A lower bound worked in full for CaCCH, (3e, 3o)

The model geometry is linear, with these bond lengths in Å: Ca–C1 2.30; C1–C2 1.23; C2–H 1.08. H is the Coulomb Hamiltonian of 3 electrons in the 3 natural orbitals of a ²A₁ CASSCF/cc-pVDZ solution, with 15 inner orbitals (9 a₁, 3 b₁, 3 b₂) kept full.

Orbitals (C2v labels; main atomic weights):
1 (a₁): σ(C2–H); H 1s 41%, C2 2p 38%
2 (a₁): σ on Ca; Ca 4s 77%, Ca 4p 18%
3 (a₁): σ*(C2–H); H 1s 55%, C2 2s 23%

With E_pq = Σ_σ a†_pσ a_qσ, and leaving out the constant energy of the nuclei and inner orbitals, H = Σ h_pq E_pq + ½ Σ (pq|rs)(E_pq E_rs − δ_qr E_ps). The integrals below, rounded to whole millihartrees (mEh), define this finite model, whose lower bounds say nothing about the continuum. Those not related to them by permutation symmetry are zero.
h₁₁ = −1478, h₂₂ = −407, h₃₃ = −563, h₁₂ = −4, h₁₃ = −22, h₂₃ = 7
(11|11) = 694, (22|22) = 236, (33|33) = 726, (11|22) = 98, (11|33) = 682, (22|33) = 97
(13|13) = 168
(11|12) = 6, (11|13) = 12, (11|23) = −4, (12|13) = −1, (12|22) = −1, (12|33) = 6, (13|22) = 8, (13|23) = 2, (13|33) = −15, (22|23) = 1, (23|33) = −5

Enclose its lowest doublet energy E by a trial state and a certificate short enough to check.

Energy bounds are rounded outwards (lower ones down, upper ones up), and floors on eigenvalues and the certificate's constant are rounded down. Gaps come from the printed energies.

The determinant Φ with occupations |210⟩ has E₀ = 2h₁₁ + h₂₂ + (11|11) + 2(11|22) = −2473. These orthogonal functions have its spin:
E₃₁²Φ/2, with coupling to Φ (13|13) = 168, lies −2h₁₁ + 2h₃₃ − (11|11) + (33|33) − 2(11|22) + 2(22|33) = 1860 above it
On Φ and these, H − E₀ has the lower triangle [0; 168, 1860]. The coefficients 1, −0.09 give E ≤ −2473 − 15.174/1.0081 ≤ −2488.05. Full CI, which is numerically exact, gives E ≤ −2488.058, so the correlation energy E₀ − E is 15.058 mEh.

On 3 electrons, H is a sum over pairs of K = (h + h′)/2 + v, where h and h′ act on the pair's two electrons and v is their repulsion. A doublet has on average 1.5 singlet and 1.5 triplet pairs. Each costs at least K's lowest eigenvalue for its spin (the D condition). The normalized pair 11 has 2×(−1478)/2 + 694 = −784.0, and 12 has (−1478 − 407)/2 + 98 ± 0. Here are K's blocks, as rounded lower triangles, each with a floor on its eigenvalues that was proved by exact elimination.
Singlet 11, 12, 13, 22, 23, 33: [−784.0; 5.7, −844.5; 1.4, −1.5, −170.5; 0, −4.2, 0, −171.0; −1.4, −3.0, 6.0, 6.4, −388.0; 168.0, 2.8, −36.8, 0, −2.1, 163.0] ≥ −845.4
Triplet 12, 13, 23: [−844.5; 0.5, −506.5; 3.0, 2.0, −388.0] ≥ −844.6
So E ≥ −1.5×845.4 − 1.5×844.6 = −2535.0, a gap of 312% of the correlation energy.

Holes give the Q condition. The full shell has the Fock elements F₁₁ = −1478 + 694 + 2×98 + 2×682 − 168 = 608, F₂₂ = −407 + 236 + 2×98 + 2×97 = 219, F₃₃ = −563 + 726 + 2×682 − 168 + 2×97 = 1553, F₁₂ = 11, F₁₃ = −9 and F₂₃ = −4, and the energy tr(h + F) = −68. Its 3 holes have −F for h and the same repulsion, and form 1.5 singlet and 1.5 triplet pairs.
Singlet 11, 12, 13, 22, 23, 33: [86.0; 0.7, −315.5; 23.3, −3.0, −230.5; 0, −9.2, 0, 17.0; −1.4, 12.5, 2.5, 4.2, −789.0; 168.0, 2.8, −14.8, 0, −4.2, −827.0] ≥ −857.8
Triplet 12, 13, 23: [−315.5; −1.0, −566.5; −12.5, −1.5, −789.0] ≥ −789.4
So E ≥ −68 − 1.5×857.8 − 1.5×789.4 = −2538.8, a gap of 337%.

Subtracting squares first does better. Let γ_pq = ⟨E_pq⟩ and Γ_pq,rs = Σ_στ ⟨a†_pσ a†_qτ a_sτ a_rσ⟩ = Γ_qp,sr = Γ_rs,pq in a real state, so that ⟨H⟩ = Σ h_pq γ_pq + ½ Σ (pr|qs) Γ_pq,rs. ‖B‖² is ⟨B†B⟩ summed over any spin components, P†_pq = a†_p↑a†_q↓ + a†_q↑a†_p↓ (one term if p = q), and σ_pq = a†_p σ a_q with Pauli's matrices.
s₁ = ‖P†₁₁ + 0.09P†₃₃‖² = 1.0081 − γ₁₁ − 0.0081γ₃₃ + 0.5Γ₁₁,₁₁ + 0.00405Γ₃₃,₃₃ + 0.09Γ₁₁,₃₃
s₂ = ‖σ₁₁ − 0.01σ₂₁‖² = 3.0003γ₁₁ − 3Γ₁₁,₁₁ − 0.0002Γ₁₂,₁₂ − 0.0001Γ₁₂,₂₁ + 0.06Γ₁₁,₁₂
s₃ = ‖E₁₃ + 0.09E₃₁ − 0.03E₂₂ + 0.01E₁₁‖² = 0.0082γ₁₁ + 0.0009γ₂₂ + γ₃₃ + 0.02γ₁₃ + 0.0001Γ₁₁,₁₁ − 0.0006Γ₁₂,₁₂ + 1.0081Γ₁₃,₃₁ + 0.0009Γ₂₂,₂₂ + 0.0218Γ₁₁,₁₃ + 0.18Γ₁₁,₃₃ − 0.0654Γ₁₂,₃₂

In ⟨H⟩ − 1208.8s₁ − 121.9s₂ − 64s₃, these coefficients change:
constant: −1.0081×1208.8 ≥ −1218.6
γ₁₁: −1478 + 1208.8 − 3.0003×121.9 − 0.0082×64 ≈ −635.46
γ₂₂: −407 − 0.0009×64 ≈ −407.06
γ₃₃: −563 + 0.0081×1208.8 − 64 ≈ −617.21
γ₁₃: −44 − 0.02×64 = −45.28
Γ₁₁,₁₁: 347 − 0.5×1208.8 + 3×121.9 − 0.0001×64 ≈ 108.29
Γ₁₂,₁₂: 98 + 0.0002×121.9 + 0.0006×64 ≈ 98.06
Γ₁₂,₂₁: 0.0001×121.9 ≈ 0.01
Γ₁₃,₃₁: 168 − 1.0081×64 ≈ 103.48
Γ₂₂,₂₂: 118 − 0.0009×64 ≈ 117.94
Γ₃₃,₃₃: 363 − 0.00405×1208.8 ≈ 358.1
Γ₁₁,₁₂: 12 − 0.06×121.9 ≈ 4.69
Γ₁₁,₁₃: 24 − 0.0218×64 ≈ 22.6
Γ₁₁,₃₃: 168 − 0.09×1208.8 − 0.18×64 ≈ 47.69
Γ₁₂,₃₂: 16 + 0.0654×64 ≈ 20.19
Sharing each, unrounded, among its equal moments gives new integrals, and a new K.
Singlet 11, 12, 13, 22, 23, 33: [−418.87; 0.49, −423.18; −0.02, −1.50, 159.15; 0, −4.24, 0, −171.17; −1.41, −1.23, 6.00, 6.36, −415.13; 47.69, 2.83, −37.22, 0, −2.12, 99.00] ≥ −423.50
Triplet 12, 13, 23: [−423.21; 0.50, −47.82; 1.23, 2.00, −415.13] ≥ −423.40
So E ≥ −1218.6 − 1.5×423.50 − 1.5×423.40 = −2488.95, a gap of 5.9%, and with the short trial state −2488.95 ≤ E ≤ −2488.05.

What each square buys, with the weights optimized afresh each time:
square | E ≥ with those up to it | E ≥ with all but it
s₁ | −2507.7 | −2534.9
s₂ | −2489.4 | −2501.6
s₃ | −2489.0 | −2489.4

A semidefinite program over all squares of aa, a†a† and a†a (DQG) certifies −2488.059 (exact but for rounding).